Closed-form bounds for an acyclic C₁₃H₁₅ radical in the Hubbard model

The molecule is C₁₃H₁₅, with the SMILES [CH2]C(=C)C(=C)C(C=C)=CC=CC=C. Its 13 carbons, numbered in that order, have one π orbital each, and the 12 bonds are 1–2–3, 4–5, 6–7–8, 9–10–11–12–13, 2–4, 4–6 and 6–9. The Hamiltonian is H = −t Σ hᵢⱼ + U Σ nᵢ↑nᵢ↓, where hᵢⱼ = Σσ (c†ᵢσ cⱼσ + h.c.) hops along a bond. Here t = 1 and U = 8, so energies are in units of t.

We bracket E₀, the lowest energy of this finite lattice model with 13 π electrons, from the bond graph and its spectrum. Working figures are rounded, while bounds come from interval arithmetic.

Bounds are rounded outwards (lower ones down, upper ones up), and working figures to the nearest. Gaps and percentages come from the printed bounds.

The graph is bipartite, with the seven atoms 1, 3, 4, 7, 9, 11 and 13 on one sublattice and six on the other, so by Lieb's theorem the ground state has spin 1/2. Its adjacency matrix A has one zero eigenvalue, and the others are ±x, where y = x² solves y⁶ − 12y⁵ + 52y⁴ − 101y³ + 88y² − 30y + 2 = 0. So x = 2.2097, 1.7619, 1.4994, 1, 0.8234 and 0.2942. Dropping the repulsion gives E₀ ≥ −2Σx ≥ −15.178.

At half filling the repulsion equals 4Σ(nᵢ − 1)². Shared equally among each atom's bonds, it leaves 12 dimers, whose lowest states are singlets at w/2 − √(w²/4 + 4), with w the mean of 8/degree over the two ends.

degrees | bonds | w | energy ≥
1 and 2 | 2 | 6 | −0.6056
1 and 3 | 3 | 16/3 | −0.6667
2 and 2 | 3 | 4 | −0.8285
2 and 3 | 2 | 10/3 | −0.9368
3 and 3 | 2 | 8/3 | −1.0704

These add up to −9.7112. Give each atom all of its repulsion and half of each hop. Its d neighbours act as one orbital with hopping √d/2, so that star's lowest energy is 2 − √(4 + d). With five of degree 1, five of degree 2 and three of degree 3, E₀ ≥ −5×0.2361 − 5×0.4495 − 3×0.6458 = −5.3654.

Langer and Mattis's bound splits H − 26 by spin, into two copies of Tσ + 2Σsᵢ(nᵢσ − ½), where Tσ is one spin's hopping and sᵢ = 2nᵢ,−σ − 1 = ±1 is conserved. With s the diagonal matrix of those signs, each is at least −½tr√(A² + 4 − 2(As + sA)). Changing sign on one sublattice reverses only the last term, so by concavity it can be dropped:
E₀ ≥ 26 − tr√(A² + 4) ≈ 26 − 2(2.9804 + 2.6654 + 2.4996 + 2.2361 + 2.1629 + 2.0215) − 2 = −5.1318, and the certified bound is E₀ ≥ −5.132.

For upper bounds, let the two spins fill the negative levels of −A with opposite staggered potentials ±Δ. At Δ = 3.8, with ω = √(x² + Δ²), each eigenvalue ±x contributes −x²/ω to the hopping energy and Δ/ω to the total staggered moment.

x | eigenvalues | ω | x²/ω | Δ/ω
2.2097 | 2 | 4.3958 | 1.1108 | 0.8645
1.7619 | 2 | 4.1886 | 0.7411 | 0.9072
1.4994 | 2 | 4.0851 | 0.5503 | 0.9302
1.0000 | 2 | 3.9294 | 0.2545 | 0.9671
0.8234 | 2 | 3.8882 | 0.1744 | 0.9773
0.2942 | 2 | 3.8114 | 0.0227 | 0.9970
0.0000 | 1 | 3.8000 | 0.0000 | 1.0000

The hopping energy is −5.7076, and the moment per atom is m = 0.94512. Each atom's double occupancy is (1 − mᵢ²)/4, and uneven moments only lower the total, so this spin-density wave's repulsion is at most 26(1 − m²) ≈ 2.7755, and E₀ ≤ −2.932. A self-consistent unrestricted determinant reaches −2.945, with |n↑ − n↓| = 0.97 (1, 3, 5, 8, 13), 0.94 (7, 9, 10, 11, 12) and 0.91 (2, 4, 6) on the atoms in brackets.

A product of singlets puts the two-electron ground state on 2–3, 4–5, 6–9, 7–8, 10–11 and 12–13 (4 − √20 = −0.4721 each), and leaves one electron on atom 1. The other six bonds average to zero, so E₀ ≤ −2.832.

With the unrestricted determinant, −5.132 ≤ E₀ ≤ −2.945, a gap of 74% of that state's binding energy from separate atoms. Redoing the closed-form constructions at other U gives:

U | E₀ ≥ | ≤ spin-density wave | ≤ product of singlets | gap to the best of these
0.5 | −13.790 | −13.562 | −10.593 | 1.7%
1 | −12.602 | −11.969 | −9.369 | 5.3%
2 | −10.679 | −9.055 | −7.416 | 18%
4 | −8.012 | −5.508 | −4.970 | 45%
16 | −2.861 | −1.491 | −1.477 | 92%